How a potential on F polarizes the rest of oxygen difluoride

Oxygen difluoride, OF₂, lies in the yz plane, with z pointing from O along the bisector of its two equal bonds. It has O–F = 1.40 Å and ∠FOF = 104°. Ĥ is the Coulomb Hamiltonian of 20 electrons (6 more are frozen) in 12 orbitals: 3a₁² 2b₂² 4a₁² 1b₁² 5a₁² 3b₂² 1a₂² 4b₂² 6a₁² 2b₁² of Hartree–Fock (RHF) in cc-pVDZ, and the 2 virtual combinations closest to the STO-3G space. Its rounded integrals define a finite-basis problem, not the continuum one. Energies are in Eh, with totals counted from E(RHF) = −273.464 Eh. The Fock levels are 3a₁ −1.761 (69% on F), 2b₂ −1.642 (94% on F), 4a₁ −1.287 (60% on O), 1b₁ −0.819 (59% on F), 5a₁ −0.801 (74% on F), 3b₂ −0.799 (69% on F), 1a₂ −0.721 (100% on F), 4b₂ −0.677 (96% on F), 6a₁ −0.649 (65% on F), 2b₁ −0.578 (60% on O), 7a₁ 0.188 (51% on F) and 5b₂ 0.235 (59% on O). Percentages are uncertified weights of orbitals on sets of like atoms and, below, of vectors in excitations i → a of the RHF determinant (only the largest are listed).

ψ is the lowest of 480 ¹A₁ states (in C₂v), with energy E₀. Let O_b be the number of valence electrons on atom b, in Löwdin-orthogonalized projections of the valence STO-3G functions. Adding −εO_a to Ĥ, where a is one of the F atoms, changes ⟨O_b⟩ by εR_b to first order. Bound R_b, first when b is one of the F atoms, 2 bonds away. Bounds are rounded outwards. Widths are taken from the printed bounds; other table entries, intermediate steps and diagnostics use unrounded values.

As an exception, the self-response's ratio to the uncoupled one comes from the printed numbers. Its range is rounded outwards.

R_b = 2⟨f|K⁻¹|g⟩, where K = Ĥ − E₀, and f and g are the parts of O_aψ and O_bψ orthogonal to ψ. An untimed diagonalization, then verified, supplies ψ and the gap in K ⪰ Δ for each symmetry in which f has a part:
symmetry | states | lowest state | Δ | f consists of | ‖f‖ | ‖g‖ | ⟨f, g⟩
¹A₁ | 479 | 34% 4b₂ → 5b₂ | 0.315 | 33% 3b₂ → 5b₂ and 15% 5a₁ → 7a₁ | 0.381 | 0.381 | 0.1452
¹B₂ | 444 | 52% 4b₂ → 7a₁ | 0.306 | 26% 6a₁ → 5b₂ and 24% 4b₂ → 7a₁ | 0.4293 | 0.4293 | −0.1843

For any x and y, with residuals r = f − Kx and s = g − Ky, J = ⟨f, y⟩ + ⟨x, s⟩ is off by ⟨r|K⁻¹|s⟩. As ‖2K⁻¹ − 1/Δ‖ ≤ 1/Δ, R_b lies in 2J + (⟨r, s⟩ ± ‖r‖‖s‖)/Δ, summed over symmetries (Barnsley–Robinson). With x = y = 0 this is (0.1452 ± 0.3810×0.3810)/0.315 + (−0.1843 ± 0.4293×0.4293)/0.306 ≈ [−1.21, 0.93]. Taking x = f/ω, with f's mean excitation energy ω = 1.11 and 0.880, and y likewise, gives −0.1574 + (0.01344 ± 0.1159×0.1159)/0.315 + (−0.03094 ± 0.1759×0.1759)/0.306 ≈ [−0.36, −0.07]. Later rows make J stationary in larger spaces: the span of O_cψ over all atoms c, or excitations of the determinant. Widths are relative to the uncertified R_b = −0.188.
x and y | dimension | ms | 2J | centre shift | ± | R_b | relative width | R_a
x = y = 0 | 0 | 2 | 0 | −0.142 | 1.063 | [−1.21, 0.93] | 1140% | [0.00, 2.13]
x ∝ f, y ∝ g | 2 | 2 | −0.157 | −0.058 | 0.144 | [−0.36, −0.07] | 154% | [0.68, 0.97]
span of all O_cψ | 2 | 3 | −0.157 | −0.058 | 0.144 | [−0.36, −0.07] | 154% | [0.68, 0.97]
singles | 14 | 8 | −0.175 | −0.023 | 0.435 | [−0.64, 0.24] | 468% | [0.61, 1.49]
up to doubles | 140 | 6 | −0.208 | 0.07 | 0.277 | [−0.42, 0.14] | 298% | [0.67, 1.24]
up to triples | 490 | 10 | −0.1892 | 0.0039 | 0.017 | [−0.203, −0.168] | 19% | [0.753, 0.788]

2J is no bound off the diagonal: it is too high in the row 'x ∝ f, y ∝ g' and too low in 'up to doubles'. The 2 vectors made from the correlated ψ give an interval 1.9 times narrower than the 140 excitations of the determinant.

For all atoms, beside the uncertified sum over uncoupled RHF orbitals:
b | bonds from F | ⟨f, g⟩ | uncoupled | x ∝ f, y ∝ g | span of all O_cψ | up to triples | first of all the trial spaces to fix the sign
F | 0 | 0.3295 | 0.986 | [0.68, 0.97] | [0.68, 0.97] | [0.753, 0.788] | x ∝ f, y ∝ g
O | 1 | −0.2903 | −0.905 | [−0.70, −0.52] | [−0.70, −0.52] | [−0.607, −0.564] | x ∝ f, y ∝ g
F | 2 | −0.0392 | −0.081 | [−0.36, −0.07] | [−0.36, −0.07] | [−0.203, −0.168] | x ∝ f, y ∝ g

Alternation of the sign with the number of bonds provably fails at the F 2 bonds away. By the best bounds on R_a, the self-response is 0.76 to 0.80 times the uncoupled one.